Three-spin clusters in a Heisenberg magnet on a graph of five sites and seven bonds

Site i has spin sᵢ and spin vector Sᵢ (ħ = 1). Enclose the lowest eigenvalue E₀ of
  (a) H = S₁·S₂ + S₁·S₃ + S₂·S₃ + S₂·S₄ + S₂·S₅ + S₃·S₄ + S₃·S₅, with all spins 1/2
  (b) H = 3S₁·S₂ + 3S₁·S₃ + 4S₂·S₃ + 4S₂·S₄ + 2S₂·S₅ + 4S₃·S₄ + 2S₃·S₅, with all spins 1/2
  (c) H = 2S₁·S₂ + 2S₁·S₃ + S₂·S₃ + 2S₂·S₄ + 2S₂·S₅ + 2S₃·S₄ + 2S₃·S₅, with all spins 1/2

Bounds are rounded outwards (lower ones down, upper ones up). Percentages come from the rounded numbers as printed.

(a) Giving each term its own lowest eigenvalue, E₀ ≥ −21/4. On the doublets of three spins ½, the swaps 2Sᵢ·Sⱼ + ½ act as reflections in mirrors 60° apart. So a cluster with couplings u, v, w has the levels −(u + v + w)/4 ± R/2, with R² = u² + v² + w² − uv − uw − vw, and a quartet at (u + v + w)/4. Split H into these parts:
  S₁·S₂ + S₁·S₃ has R² = 1 + 1 − 1 = 1, minimum −1
  S₂·S₃ + S₂·S₄ + S₃·S₄ has R² = 1 + 1 + 1 − 1 − 1 − 1 = 0, minimum −3/4
  S₂·S₅ + S₃·S₅ has R² = 1, minimum −1
So E₀ ≥ −11/4 = −2.75.

For an upper bound, take the state with
  S₁ + S₄ + S₅ (spin 3/2) and S₂ + S₃ (spin 1) coupled to spin 1/2 up, with scalar product −5/2 and ⟨S₁ᶻ⟩ = ⟨S₄ᶻ⟩ = ⟨S₅ᶻ⟩ = 5/18, ⟨S₂ᶻ⟩ = ⟨S₃ᶻ⟩ = −1/6
In a group of sites at its largest spin p, Sᵢ acts as sᵢ/p times the group's spin, and an inner bond gives sᵢsⱼ. The moments follow from a rule: if spins p and q are coupled to total spin S with Sᶻ = S, the first has the mean z component [S(S+1) + p(p+1) − q(q+1)]/(2S + 2). This gives ⟨H⟩ = −5/12 − 5/12 + 1/4 − 5/12 − 5/12 − 5/12 − 5/12 = −9/4 = −2.25.

Hence −2.75 ≤ E₀ ≤ −2.25, a gap of 22% of the trial energy's depth below the spectrum's mean (at 0). Numerically (uncertified) E₀ ≈ −2.2500, so the lower bound has all of the slack.

(b) Term by term, E₀ ≥ −33/2. Split H into these parts:
  3S₁·S₂ + 3S₁·S₃ has R² = 9 + 9 − 9 = 9, minimum −3
  4S₂·S₃ + 4S₂·S₄ + 4S₃·S₄ has R² = 16 + 16 + 16 − 16 − 16 − 16 = 0, minimum −3
  2S₂·S₅ + 2S₃·S₅ has R² = 4 + 4 − 4 = 4, minimum −2
So E₀ ≥ −8.

For an upper bound, take 5a − 4b + 3c, where a = (1,2)(3,4), b = (2,4)(3,5), c = (1,3)(2,5) are products of singlets (↑↓ − ↓↑)/√2, with the free spin up. Between two of them, Sᵢ·Sⱼ is −3/4 or 3/4 times the overlap if their bonds link i to j in an odd or even number of steps, and otherwise 0. So
  ⟨a|H|a⟩ = (3/4)(−3 − 4) = −21/4
  ⟨a|b⟩ = −1/4, ⟨a|H|b⟩ = (−3/16)(−3 − 3 + 4 − 4 − 2 − 4 − 2) = 21/8
  ⟨a|c⟩ = 1/4, ⟨a|H|c⟩ = (3/16)(−3 − 3 + 4 − 4 − 2 − 4 − 2) = −21/8
  ⟨b|H|b⟩ = (3/4)(−4 − 2) = −9/2
  ⟨b|c⟩ = −1/4, ⟨b|H|c⟩ = (−3/16)(−3 − 3 + 4 − 4 − 2 − 4 − 2) = 21/8
  ⟨c|H|c⟩ = (3/4)(−3 − 2) = −15/4
and ⟨H⟩ = [25·(−21/4) − 40·(21/8) + 30·(−21/8) + 16·(−9/2) − 24·(21/8) + 9·(−15/4)]/[25 − 40·(−1/4) + 30·(1/4) + 16 − 24·(−1/4) + 9] = −645/98 ≤ −6.5816.

Hence −8 ≤ E₀ ≤ −6.5816, a gap of 22% of the trial energy's depth below the spectrum's mean (at 0). Numerically E₀ ≈ −6.6527, so the lower bound has 95% of the slack.

(c) Term by term, E₀ ≥ −39/4. Split H into these parts:
  2S₁·S₂ + 2S₁·S₃ has R² = 4, minimum −2
  S₂·S₃ + 2S₂·S₄ + 2S₃·S₄ has R² = 1 + 4 + 4 − 2 − 2 − 4 = 1, minimum −7/4
  2S₂·S₅ + 2S₃·S₅ has R² = 4, minimum −2
So E₀ ≥ −23/4 = −5.75.

For an upper bound, take the state with
  S₁ + S₄ + S₅ (spin 3/2) and S₂ + S₃ (spin 1) coupled to spin 1/2 up, with scalar product −5/2 and ⟨S₁ᶻ⟩ = ⟨S₄ᶻ⟩ = ⟨S₅ᶻ⟩ = 5/18, ⟨S₂ᶻ⟩ = ⟨S₃ᶻ⟩ = −1/6
This gives ⟨H⟩ = 2·(−5/12) + 2·(−5/12) + 1/4 + 2·(−5/12) + 2·(−5/12) + 2·(−5/12) + 2·(−5/12) = −19/4 = −4.75.

Hence −5.75 ≤ E₀ ≤ −4.75, a gap of 21% of the trial energy's depth below the spectrum's mean (at 0). Numerically E₀ ≈ −4.7500, so the lower bound has all of the slack.